Partition function of an Ising spin glass on the Pappus graph

Spins σ = ±1 on sites a to r have H = −ΣJσσ′ over 27 bonds.
J = 1: dk, gl, ho, lm, mr, pq
J = −1: ar, bi, cd, ep, hi, ij, kl, op
J = 2: af, cn, ef, fg, jk, qr
J = −2: ab, bc, de, gh, jq, mn, no
Bound ln Z at kT = 2.

Bounds are rounded outwards (lower ones down, upper ones up), and the gaps between them come from the printed numbers.

As a trial state, keep only the tree ab, af, bc, cn, de, ef, ep, fg, gh, hi, jk, jq, kl, mn, mr, no, qr. Correlations multiply along it, with t₁ = tanh(1/2) = 0.4621 and t₂ = tanh(1) = 0.7616, so the other bonds' J⟨σσ⟩ are: ar via bcnm, t₁t₂⁴; bi via afgh, t₁t₂⁴; cd via bafe, t₂⁵; dk via efabcnmrqj, −t₁t₂¹⁰; gl via fabcnmrqjk, −t₁²t₂⁹; ho via gfabcn, t₂⁷; ij via hgfabcnmrq, −t₁²t₂⁹; lm via kjqr, t₁²t₂³; op via ncbafe, −t₁t₂⁶; pq via efabcnmr, t₁²t₂⁷. Gibbs–Bogoliubov adds (t₁²t₂³ + 2t₁t₂⁴ + t₂⁵ − t₁t₂⁶ + t₂⁷ + t₁²t₂⁷ − 2t₁²t₂⁹ − t₁t₂¹⁰)/T to 18 ln 2 + 13 ln cosh(1) + 4 ln cosh(1/2), so ln Z ≥ 18.938. Retuning the tree's correlations gives 19.132, with hi moving most, to −0.65.

If a random tree contains each bond with probability ρ, then H is the mean of tree models with couplings J/ρ, and convexity bounds ln Z from above. With the two trees
ab, ar, bc, bi, cd, cn, de, fg, gl, ho, jk, jq, kl, mn, op, pq, qr
ab, af, bc, cn, dk, ef, ep, gh, hi, ij, jk, jq, lm, mn, mr, no, qr
equally likely, ln Z ≤ 18 ln 2 + 14 ln cosh(1) + 3 ln cosh(2) ≤ 22.525. Weighting all spanning trees by Π|J| makes ρ = |J| times the effective resistance: it runs from about 0.52 on cd to about 0.74 on jk. The unrounded values give 22.403.

Any n sites can hold Σρ ≤ n − 1, and within that limit the best ρ evens out |J|/ρ. The densest part is the whole graph, with Σ|J| = 40 for 17 tree bonds. So ln Z ≤ 18 ln 2 + 17 ln cosh(20/17) ≤ 22.238, whatever the signs.

Splitting Z by the relative signs of some spins merges them into one, which feels the sum of their fields. Each line bounds one branch's ln Z with its own best ρ, after any constant ΣJσσ′/T among the merged spins.
a = g: field −2b + 4f − 2h + l − r; 17 ln 2 + ln cosh(2) + 15 ln cosh(6/5) ≤ 22.014
a = −g: field −2b + 2h − l − r; 17 ln 2 + 15 ln cosh(17/15) + ln cosh(1) ≤ 20.300
a = g = m: field −2b + 4f − 2h + 2l − 2n; 16 ln 2 + ln cosh(2) + 3 ln cosh(4/3) + 4 ln cosh(5/4) + 6 ln cosh(7/6) + ln cosh(1) ≤ 20.911
a = g = −m: field −2b + 4f − 2h + 2n − 2r; 16 ln 2 + ln cosh(2) + 3 ln cosh(4/3) + 10 ln cosh(5/4) + ln cosh(1/2) ≤ 21.015
a = −g = m: field −2b + 2h − 2n; 16 ln 2 + 3 ln cosh(4/3) + 2 ln cosh(5/4) + 9 ln cosh(1) + ln cosh(1/2) ≤ 18.509
a = −g = −m: field −2b + 2h − 2l + 2n − 2r; 16 ln 2 + 3 ln cosh(4/3) + 2 ln cosh(5/4) + 9 ln cosh(7/6) + ln cosh(1) ≤ 20.013
The table sums Z over these branches and those of further splits, giving each its own retuned tree for the lower bound. The spins are picked greedily for the upper bound, in an untimed search. Gaps are relative to ln Z − 18 ln 2, which by enumeration is 7.386.
spins merged | ln Z ≥ | ln Z ≤ | gap | time
ag | 19.211 | 22.180 | 40% | 0.2 s
agm | 19.340 | 21.870 | 34% | 0.4 s
agmc | 19.437 | 21.435 | 27% | 0.6 s
agmco | 19.584 | 21.250 | 23% | 1 s
agmcoe | 19.643 | 20.660 | 14% | 2 s
agmcoei | 19.687 | 20.618 | 13% | 3 s
agmcoeiq | 19.818 | 20.205 | 5.2% | 5 s

Of 18 rings of 6 bonds, abijqr, afglmr, cdepon, cdklmn, depqjk, efghop, ghonml and mnopqr are frustrated. Enumeration gives the levels −32 (×10), −30 (×24), −28 (×44), −26 (×112), … and ln Z = 19.863. Bethe's choice ρ = 1 gives 19.797, which the bounds already show to be too low. At other temperatures, without branching, ln Z is bounded as follows.
T | tree ≥ | exact | reweighted ≤
8 | 12.91 | 12.99 | 13.21
4 | 14.17 | 14.48 | 15.27
1 | 33.79 | 34.67 | 40.85
1/2 | 65.45 | 66.35 | 80.70